Temple and Lehmann bounds for the Cornell potential for strangeonium in the d wave

In the continuum in three dimensions, H = −2∇² + V(r), in GeV and GeV⁻¹, for two quarks of mass 0.5, with V(r) = −0.6/r + 0.2r. Bound the lowest level E with ℓ = 2, using N-term polynomials in r times r³ e^(−0.6r) or in r² times r³ e^(−0.05r²) as reduced radial functions. Errors are relative to the kinetic energy.

Bounds are rounded outwards (lower ones down, upper ones up), and Temple's parameter ρ is rounded down. Errors and the gap come from the printed numbers.

Temple's bound, E ≥ ⟨H⟩ − σ²/(ρ − ⟨H⟩) with σ² = ⟨H²⟩ − ⟨H⟩², follows from (H − E)(H − ρ) ≥ 0. It needs a ρ above ⟨H⟩ and no higher than the rest of this sector's spectrum. Interval arithmetic shows V + 12/r² ≥ 3.928 + 0.060069625/sinh²(0.079r) − 3.43641942 sech²(0.079r). That Pöschl–Teller potential, a constant plus 2[α²s(s − 1)/sinh²(αr) − α²b(b + 1) sech²(αr)] with α = 0.079, s = 2.75 and b = 16.1, adds 2[−α²(b − s − 2n)²] to that constant for n nodes. It therefore has its second level at 3.928 + 2[−(0.079·11.35)²] ≈ 2.3200, so take ρ = 2.32. For reference, node counting gives 1.72075825 < E < 1.72075826, with a kinetic energy near 0.648. The tables give the N-term Ritz upper bound, that state's variance and Temple bound, and Lehmann's lower bound. Brackets give errors from the middle of the node count's interval.

For u = r³ e^(−0.6r), Hu/u = 6.6/r − 0.72 + 0.2r. ⟨1/r⟩ = 1/5 = 0.2 and ⟨r⟩ = 35/6 ≈ 5.83333, so ⟨H⟩ ≈ 1.76667. The square is 43.56/r² − 9.504/r + 3.1584 − 0.288r + 0.04r², so ⟨H²⟩ ≈ 2.09088 − 1.90080 + 3.15840 − 1.68000 + 1.55556 ≈ 3.2240 and σ² ≈ 0.1029. Temple subtracts 0.1029/0.5533 ≈ 0.1860.
With u normalized and ru added, the matrices of 1, H and H² are S ≈ [[1, 5.83333], [5.83333, 38.8889]], H ≈ [[1.76667, 10.1778], [10.1778, 70.8333]] and G ≈ [[3.22404, 17.8651], [17.8651, 131.774]]. From the unrounded entries, Ritz's equation is λ² − 4.27810λ + 4.43350 ≈ 0. Lehmann's bound, the best Temple bound in the span, is the root below ρ of det(G − ρH − λ(H − ρS)), here λ² − 6.77125λ + 8.57463 ≈ 0.
N | Ritz | its σ² | its Temple bound | Lehmann
1 | 1.767 (7.1%) | 0.103 | 1.580 (22%) | 1.580 (22%)
2 | 1.7622 (6.4%) | 0.0743 | 1.628 (14%) | 1.686 (5.4%)
3 | 1.72517 (0.68%) | 0.00826 | 1.7112 (1.5%) | 1.7151 (0.87%)
4 | 1.7228 (0.32%) | 0.0105 | 1.705 (2.4%) | 1.7152 (0.86%)
6 | 1.720852 (0.014%) | 0.000335 | 1.72029 (0.072%) | 1.72047 (0.044%)
8 | 1.720785 (0.0041%) | 0.000181 | 1.72048 (0.043%) | 1.72065 (0.017%)
At N = 8 (80 ms), the Ritz state's innermost 1% of probability carries 59% of σ², and its outermost 1% carries 24%.

For u = r³ e^(−0.05r²), Hu/u = −0.6/r + 1.4 + 0.2r − 0.02r². ⟨1/r⟩ = 8√10/(75√π) ≈ 0.190306572, ⟨r⟩ = 3.2√10/√π ≈ 5.70919717 and ⟨r²⟩ = 35, so ⟨H⟩ ≈ 1.72765549. The square is 0.36/r² − 1.68/r + 1.72 + 0.584r − 0.016r² − 0.008r³ + 0.0004r⁴, so ⟨H²⟩ ≈ 0.014400 − 0.319715 + 1.720000 + 3.334171 − 0.560000 − 1.826943 + 0.630000 ≈ 2.991913 and σ² ≈ 0.007120. Temple subtracts 0.007120/0.5923 ≈ 0.01202.
Adding r²u gives S ≈ [[1, 35], [35, 1575]], H ≈ [[1.72766, 59.7481], [59.7481, 2899.16]] and G ≈ [[2.99191, 101.862], [101.862, 5460.47]]. From the unrounded entries, Ritz's equation is λ² − 4.108147λ + 4.111188 ≈ 0. Lehmann's is λ² − 4.601120λ + 4.950636 ≈ 0.
N | Ritz | its σ² | its Temple bound | Lehmann
1 | 1.7277 (1.1%) | 0.00712 | 1.7156 (0.80%) | 1.7156 (0.80%)
2 | 1.7254 (0.72%) | 0.00637 | 1.7146 (0.95%) | 1.7158 (0.77%)
3 | 1.72097 (0.033%) | 0.000693 | 1.71981 (0.15%) | 1.71991 (0.13%)
4 | 1.72096 (0.031%) | 0.000629 | 1.71990 (0.13%) | 1.71995 (0.12%)
6 | 1.720789 (0.0047%) | 0.000165 | 1.72051 (0.038%) | 1.72052 (0.037%)
8 | 1.7207674 (0.0014%) | 0.0000699 | 1.72065 (0.017%) | 1.72065 (0.017%)
At N = 8 (0.1 s), the Ritz state's innermost 1% of probability carries 63% of σ², and its outermost 1% carries 6%. The node count's ρ = 2.332 would take Lehmann's bound to 1.720687 (0.011%).

With ρ = 2.32, the tables give at best 1.72065 ≤ E ≤ 1.7207674, a gap of 0.018%.